When does the finite-range well (1 − r)² first bind in two dimensions, |m| = 1? Pointwise and averaged bounds

Take H = −∇² − g v(r) (ħ = 1, mass ½) in the continuum in two dimensions, with v(r) = (1 − r)² for r < 1 and v = 0 beyond. Bound states with |m| = 1 appear at g = g₁, g₂, …. Write the radial function at zero energy as r f, and bound g₁ by iterating from f₀ = 1. Compare the start 1 − 2r/3, and the case of |m| = 2.

Bounds are rounded outwards (lower ones down, upper ones up), and Temple's parameter ρ is rounded down. Errors and gaps come from the printed numbers.

Let h = Gf be the bounded solution of −h″ − 3h′/r = v f on r ≤ 1 with h′(1) = −2h(1), which joins on to the radial function 1/r outside. G has a positive kernel and eigenvalues 1/gⱼ, so g₁ lies between the extremes of f/Gf for any positive f (Collatz–Wielandt). Put fₙ₊₁ = Gfₙ.

v f₀ = 1 − 2r + r²
f₁ = 1/24 − r²/8 + 2r³/15 − r⁴/24
f₀/f₁ has its minimum 1/(1/24) = 24 at r = 0, and has its maximum 1/(1/120) = 120 at r = 1.
v f₁ = 1/24 − r/12 − r²/12 + 23r³/60 − 13r⁴/30 + 13r⁵/60 − r⁶/24
f₂ = 27/22400 − r²/192 + r³/180 + r⁴/288 − 23r⁵/2100 + 13r⁶/1440 − 13r⁷/3780 + r⁸/1920
f₁/f₂ has its minimum (1/24)/(27/22400) = 2800/81 ≈ 34.568 at r = 0, and has its maximum (1/120)/(11/60480) = 504/11 ≈ 45.818 at r = 1.
v f₂ = 27/22400 − 27r/11200 − 269r²/67200 + 23r³/1440 − 37r⁴/2880 − 311r⁵/25200 + 289r⁶/8400 − 2453r⁷/75600 + 1987r⁸/120960 − 271r⁹/60480 + r¹⁰/1920
f₃ = 26269/838252800 − 27r²/179200 + 9r³/56000 + 269r⁴/1612800 − 23r⁵/50400 + 37r⁶/138240 + 311r⁷/1587600 − 289r⁸/672000 + 223r⁹/680400 − 1987r¹⁰/14515200 + 271r¹¹/8648640 − r¹²/322560
f₂/f₃ has its minimum (27/22400)/(26269/838252800) = 1010394/26269 ≈ 38.463 at r = 0, and has its maximum (11/60480)/(593/134784000) = 171600/4151 ≈ 41.339 at r = 1. Then f₄ is found in the same way, but not written out.

G is symmetric, so aᵢ₊ⱼ = ∫₀¹ r³ v fᵢ fⱼ dr depends only on i + j, and each aₖ/aₖ₊₁ is a Rayleigh quotient above g₁.
a₀ = 1/4 − 2/5 + 1/6 = 1/60 ≈ 0.01666667
a₁ = 1/96 − 1/60 − 1/72 + 23/420 − 13/240 + 13/540 − 1/240 = 11/30240 ≈ 0.0003637566, a₀/a₁ = 504/11 ≈ 45.81818
a₂ = 593/67392000 ≈ 8.799264×10⁻⁶, a₁/a₂ = 171600/4151 ≈ 41.33944
a₃ ≈ 2.1733541×10⁻⁷, a₂/a₃ = 65203908/1610489 ≈ 40.48702
a₄ ≈ 5.3946434×10⁻⁹, a₃/a₄ ≈ 40.28726

Temple's inequality needs a number ρ ≤ g₂. Here Tr G = ∫₀¹ r v dr/2 = 1/24 ≈ 0.041667, so g₁ ≤ a₁/a₂ ≤ 41.34 gives g₂ ≥ 1/(1/24 − 1/41.34) ≥ 57.2. With ρ = 57.2, g₁ ≥ (ρaₖ₊₁ − aₖ)/(ρaₖ₊₂ − aₖ₊₁) if the numerator is positive, and k = 0 gives about 0.00414021/0.000139561. The row for fₙ gives the extremes of fₙ₋₁/fₙ, and then Temple's lower and Rayleigh's upper bound from the unrounded moments up to a₂ₙ, each pair with its relative gap.

iterate | least ratio | greatest | gap/g₁ | Temple | Rayleigh | gap/g₁
f₁ | 24.0 | 120.0 | 239% | 29.6 | 41.4 | 29%
f₂ | 34.5 | 45.9 | 28% | 39.81 | 40.288 | 1.2%
f₃ | 38.4 | 41.4 | 7.5% | 40.193 | 40.2242 | 0.078%
f₄ | 39.71 | 40.49 | 1.9% | 40.2177 | 40.21988 | 0.0054%

A validated node count gives 40.219559 < g₁ < 40.219560, and g₂ ≈ 152.8. Measured from the middle of that interval, the last step divided the least ratio's error by 3.6 and Rayleigh's by 14. Knowing g₂ ≥ 152 would raise Temple's bound at f₂ to 40.2152, and cut its error from 1.0% to 0.011%.

Starting instead from f₀ = 1 − 2r/3:
v f₀ = 1 − 8r/3 + 7r²/3 − 2r³/3
f₁ = 11/360 − r²/8 + 8r³/45 − 7r⁴/72 + 2r⁵/105
f₀/f₁ has an interior minimum just above 31.6 at r ≈ 0.11, and has its maximum (1/3)/(13/2520) = 840/13 ≈ 64.615 at r = 1.
v f₁ = 11/360 − 11r/180 − 17r²/180 + 77r³/180 − 26r⁴/45 + 493r⁵/1260 − 341r⁶/2520 + 2r⁷/105
f₂ = 3499/4233600 − 11r²/2880 + 11r³/2700 + 17r⁴/4320 − 11r⁵/900 + 13r⁶/1080 − 493r⁷/79380 + 341r⁸/201600 − 2r⁹/10395
f₁/f₂ has its minimum (11/360)/(3499/4233600) = 129360/3499 ≈ 36.971 at r = 0, and has its maximum (13/2520)/(1193/9979200) = 51480/1193 ≈ 43.152 at r = 1.
a₀ = 1/4 − 2/3 + 37/54 − 20/63 + 1/18 = 5/756 ≈ 0.006613757
a₁ = 2369/14968800 ≈ 0.0001582625, a₀/a₁ = 99000/2369 ≈ 41.78978
a₂ ≈ 3.901118×10⁻⁶, a₁/a₂ = 362172720/8927437 ≈ 40.56850
So a₁/a₂ gives g₁ ≤ 40.57, an error of 0.87% instead of 2.9%, and f₁/f₂ lies between 36.9 and 43.2, a gap of 16% instead of 28%.

For |m| = 2, the radial function is r²f, −h″ − 5h′/r = v f with h′(1) = −4h(1), and aᵢ₊ⱼ = ∫₀¹ r⁵ v fᵢ fⱼ dr. From f₀ = 1:
v f₀ = 1 − 2r + r²
f₁ = 1/48 − r²/12 + 2r³/21 − r⁴/32
f₀/f₁ has its minimum 1/(1/48) = 48 at r = 0, and has its maximum 1/(1/672) = 672 at r = 1.
v f₁ = 1/48 − r/24 − r²/16 + 11r³/42 − 205r⁴/672 + 53r⁵/336 − r⁶/32
f₂ = 67/250880 − r²/576 + r³/504 + r⁴/512 − 11r⁵/1890 + 41r⁶/8064 − 53r⁷/25872 + r⁸/3072
f₁/f₂ has its minimum (1/48)/(67/250880) = 15680/201 ≈ 78.010 at r = 0, and has its maximum (1/672)/(5/532224) = 792/5 = 158.4 at r = 1.
a₀ = 1/6 − 2/7 + 1/8 = 1/168 ≈ 0.005952381
a₁ = 1/288 − 1/168 − 1/128 + 11/378 − 41/1344 + 53/3696 − 1/384 = 5/133056 ≈ 0.00003757816, a₀/a₁ = 792/5 = 158.4
a₂ = 8887/29587783680 ≈ 3.003604×10⁻⁷, a₁/a₂ = 12230400/97757 ≈ 125.1102
a₃ ≈ 2.573546×10⁻⁹, a₂/a₃ = 757812264/6493081 ≈ 116.7107
a₄ ≈ 2.259475×10⁻¹¹, a₃/a₄ ≈ 113.9002
Tr G² = 113/1128960 ≈ 0.00010009 and g₁ ≤ a₁/a₂ ≤ 125.2 allow ρ = 165. Temple's quotient at f₂ is about (1.24275×10⁻⁷)/(1.15459×10⁻⁹), so the moments give 107.6 ≤ g₁ ≤ 114.0, while f₁/f₂ lies between 78 and 159. These gaps are 5.7% and 72% of the node count's g₁ ≈ 112.2.